Weighted clusters for a compass-type model on the square lattice with third-neighbour bonds, K = (1, 1)

Spins 1/2 with Pauli matrices σ = (X, Y, Z) sit on the infinite square lattice with third-neighbour bonds. Its 2D cell has two sites (A1, A2), and A2(1,0) is A2 shifted by (1,0) cells. Each cell's eight bonds form two symmetry classes:
class 1, K₁ = 1: x-bonds A1–A2, A1–A2(1,0), A1–A2(0,1), A1–A2(1,1) (first neighbours, making a connected net)
class 2, K₂ = 1: y-bonds A1–A1(1,−1), A2–A2(1,1); z-bonds A1–A1(1,1), A2–A2(1,−1) (third neighbours, making separate nets)
H = Σ K σᵞᵢσᵞⱼ counts each bond once. Here γ is the bond's own axis. Bound the ground-state energy per site, e.

Bounds are rounded outwards (lower ones down, upper ones up). Unless stated otherwise, gaps and percentages come from the printed numbers.

Let k₁, k₂ be the means of ⟨σᵞσᵞ⟩ over each class. Then e = 2k₁ + 2k₂. A symmetry that permutes the bonds' axes permutes X, Y and Z with them, by a rotation that includes time reversal if the permutation is odd. A site's half of its bonds splits by axis into anticommuting sums, with norms (2, 1, 1) at A1. Their squares add, so e ≥ −√(2² + 1² + 1²) ≥ −2.4495.

Any state bounds e from above. These repeat a unit along the given cell vectors, perhaps with commuting or disjoint gates on top, so that interval arithmetic can evaluate them on the infinite lattice.
optimized unit | repeated by | e ≤
two unentangled spins | (1,0) (0,1) | −2 + 10⁻⁶
two spins with 8 commuting gates exp(−iθSᶻSᶻ), one a bond, in local axes | (1,0) (0,1) | −2.1221
one 16-site cluster | (2,2) (2,−2) | −2.0626
one 16-site cluster joined by four 4-site gates | (2,2) (2,−2) | −2.1091

For Anderson's cluster bound, spread one cell's total couplings, 4 for k₁ and 4 for k₂, over the matching terms in a cluster, to make an operator W. Averaged over its symmetry copies, ⟨W⟩ = 2e in the ground state, so e ≥ λ/2 for its lowest eigenvalue λ. The weights can be tuned, and other terms added with weights that cancel over equivalent places, since neither changes that average. These are six of 50 clusters tried with tuned weights, each the best trade-off of bound and simplicity in its size range, except IV, picked as a weaker contrast:
I, a class-2 square with one of its 20 neighbours: A1, A1(1,1), A1(2,0), A1(1,−1), A2(1,0)
II, a class-2 square with three of its 20 neighbours: A1, A1(1,1), A1(2,0), A1(1,−1), A2(1,0), A2(2,1), A2(1,1)
III, a class-2 bond with five of its 13 neighbours and two further sites: A1, A1(1,−1), A2(1,0), A2(0,1), A2(2,−1), A1(−1,1), A1(2,−2), A2(0,−1), A2(2,1)
IV, A1 with four of its eight neighbours and four further sites: A1, A2, A2(1,0), A2(0,1), A2(1,1), A1(1,0), A1(−1,0), A1(0,1), A1(0,−1)
V, a class-2 bond with eight of its 13 neighbours: A1, A1(1,−1), A2, A2(2,0), A2(1,1), A2(1,−1), A1(2,0), A1(1,1), A1(−1,−1), A1(0,−2)
VI, a class-2 bond with eight of its 13 neighbours and four further sites: A1, A1(1,−1), A2, A2(2,0), A2(1,1), A2(1,−1), A1(2,0), A1(1,1), A1(−1,−1), A1(0,−2), A2(−1,−1), A2(0,−2), A2(3,1), A2(2,2)

The table has certified lower bounds on e, with the number of free weights in brackets. The gap is from a row's best bound to the best trial state's energy, relative to that energy's magnitude, 2.1221.
cluster | sites | bonds by class | equal weights | tuned weights | added pair terms | added four-site terms | gap | seconds
I | 5 | 2+4 | −2.7321 | −2.4495 (2) | −2.4495 (9) | −2.4495 (17) | 15% | 0.1
II | 7 | 6+5 | −2.3969 | −2.3735 (5) | −2.3019 (25) | not run | 8.5% | 0.3
III | 9 | 6+7 | −2.4228 | −2.2961 (5) | −2.1736 (30) | not run | 2.4% | 2
IV | 9 | 12+6 | −2.4335 | −2.3585 (2) | −2.2745 (10) | −2.2710 (85) | 7.0% | 5
V | 10 | 8+11 | −2.2700 | −2.2501 (5) | −2.1891 (26) | not run | 3.2% | 1
VI | 14 | 12+17 | −2.2270 | −2.1972 (8) | −2.1752 (55) | not run | 2.5% | 63
On III, tuned weights close 42% of the gap from −2.4228 and added pair terms 41%.

Number the sites of VI from 1 to 14. Each row's terms share its weight evenly.
for | terms | equal weight | mean in a ground state of that W | tuned weight
k₁ | 1–3, 1–5, 2–4, 2–6 | 4/3 | −0.855 | 2.69
k₁ | 3–9, 4–7, 5–8, 6–10 | 4/3 | −0.879 | 1.1
k₁ | 7–13, 8–14, 9–11, 10–12 | 4/3 | −0.861 | 0.21
k₂ | 1–2 | 4/17 | −0.195 | 0.56
k₂ | 1–8, 1–9, 2–7, 2–10 | 16/17 | −0.235 | 1.09
k₂ | 3–5, 4–6 | 8/17 | −0.221 | 0.58
k₂ | 3–6, 4–5 | 8/17 | −0.195 | 0.79
k₂ | 3–11, 4–13, 5–14, 6–12 | 16/17 | −0.282 | 0.69
k₂ | 7–8, 9–10 | 8/17 | −0.221 | 0.25
k₂ | 11–12, 13–14 | 8/17 | −0.348 | 0.04
Equal weights let k₂ be −0.348 on 11–12 but −0.195 on the equivalent 3–6. Tuning gives these two terms the weights 0.020 and 0.40, and both means become −0.221 in a mixture of the tuned W's lowest states. With these rounded weights, interval Cholesky factorization proves W ≥ −4.3944, so e ≥ −2.1972.

That optimum still tells apart operators that the lattice makes equivalent. Added terms equalize the sets (a), (b) and (c) in turn, each the best of up to four tried, using 17 of the 47 further free weights.
set | added terms | mean just before its turn | weight
(a) | X₁X₂ | 0.000 | −0.16
(a) | X₁X₈, X₂X₇, X₁X₉, X₂X₁₀ | 0.906 | 1.11
(a) | X₃X₅, X₄X₆ | 0.898 | −0.15
(a) | X₃X₆, X₄X₅ | 0.000 | −0.96
(a) | X₄X₁₃, X₅X₁₄, X₃X₁₁, X₆X₁₂ | 0.884 | −0.14
(a) | X₇X₈, X₉X₁₀ | 0.000 | 0.26
(a) | X₁₁X₁₂, X₁₃X₁₄ | 0.000 | 0.04
(b) | Z₁Z₂ | 0.217 | 0.22
(b) | Y₁Y₈, Y₂Y₇, Y₁Y₉, Y₂Y₁₀ | 0.162 | −0.42
(b) | Z₃Z₅, Z₄Z₆ | 0.179 | −0.26
(b) | Y₃Y₆, Y₄Y₅ | 0.217 | 0.85
(b) | Z₄Z₁₃, Z₅Z₁₄, Z₃Z₁₁, Z₆Z₁₂ | 0.177 | −0.38
(b) | Z₇Z₈, Z₉Z₁₀ | 0.201 | −0.04
(b) | Y₁₁Y₁₂, Y₁₃Y₁₄ | 0.221 | 0.03
(c) | Y₁Y₇, Y₂Y₈, Y₂Y₉, Y₁Y₁₀ | −0.063 | −0.19
(c) | Z₁Z₇, Z₂Z₈, Z₂Z₉, Z₁Z₁₀ | −0.021 | 0.03
(c) | Y₃Y₄, Y₅Y₆ | −0.017 | 0.19
(c) | Z₃Z₄, Z₅Z₆ | −0.054 | −0.14
(c) | Y₄Y₁₄, Y₅Y₁₃, Y₆Y₁₁, Y₃Y₁₂ | −0.015 | 0.25
(c) | Z₄Z₁₄, Z₅Z₁₃, Z₆Z₁₁, Z₃Z₁₂ | −0.056 | −0.14
The ten earlier weights are now 2.22, 1.78, 0, 0.4, 0.4, 0.66, 1.78, 0.66, 0.06, 0.04. With this rounding, W ≥ −4.3579, so e ≥ −2.1790, a gain of 0.0182. With unrounded weights, the three steps bring 51%, 29% and 20% of the gain. The table's −2.1752 comes from a separate certificate, with all 55 free weights tuned to seven decimals.

The best lower bound is the table's entry for III with added pair terms, whose certificate isn't printed. So −2.1736 ≤ e ≤ −2.1221, which is 0.1221 to 0.1736 below the unentangled state's −2. Diagonalizing 16 sites with periods (3,−2) (1,2) gives an uncertified −2.1249.
uncertified mean | optimum of cluster III | best trial state | difference × coefficient in e
k₁ | −0.8645 | −0.9417 | −0.1544
k₂ | −0.2223 | −0.1193 | 0.2060
The last column adds up to 0.0516, which differs from cluster III's gap of 0.0515 owing to rounding.

Retuning cluster V, without added terms, at other values of K₂ gives these bounds, beside its uncertified means:
K₂ | e ≥ | k₁ | k₂
0.25 | −2.0132 | −0.99 | −0.06
0.5 | −2.0552 | −0.97 | −0.12
0.75 | −2.1318 | −0.92 | −0.19
1.25 | −2.4158 | −0.73 | −0.38
1.5 | −2.6262 | −0.62 | −0.46
2 | −3.1400 | −0.46 | −0.55
Used as a trial state at another K₂, the original ground state has energy e + (2k₂)(K₂ − 1), which can't be below that row's bound. Since e ≤ −2.1221, K₂ = 1.5 gives k₂ ≥ (−2.6262 + 2.1221)/1 ≥ −0.505 and K₂ = 0.25 gives k₂ ≤ (−2.0132 + 2.1221)/(−1.5) ≤ −0.072.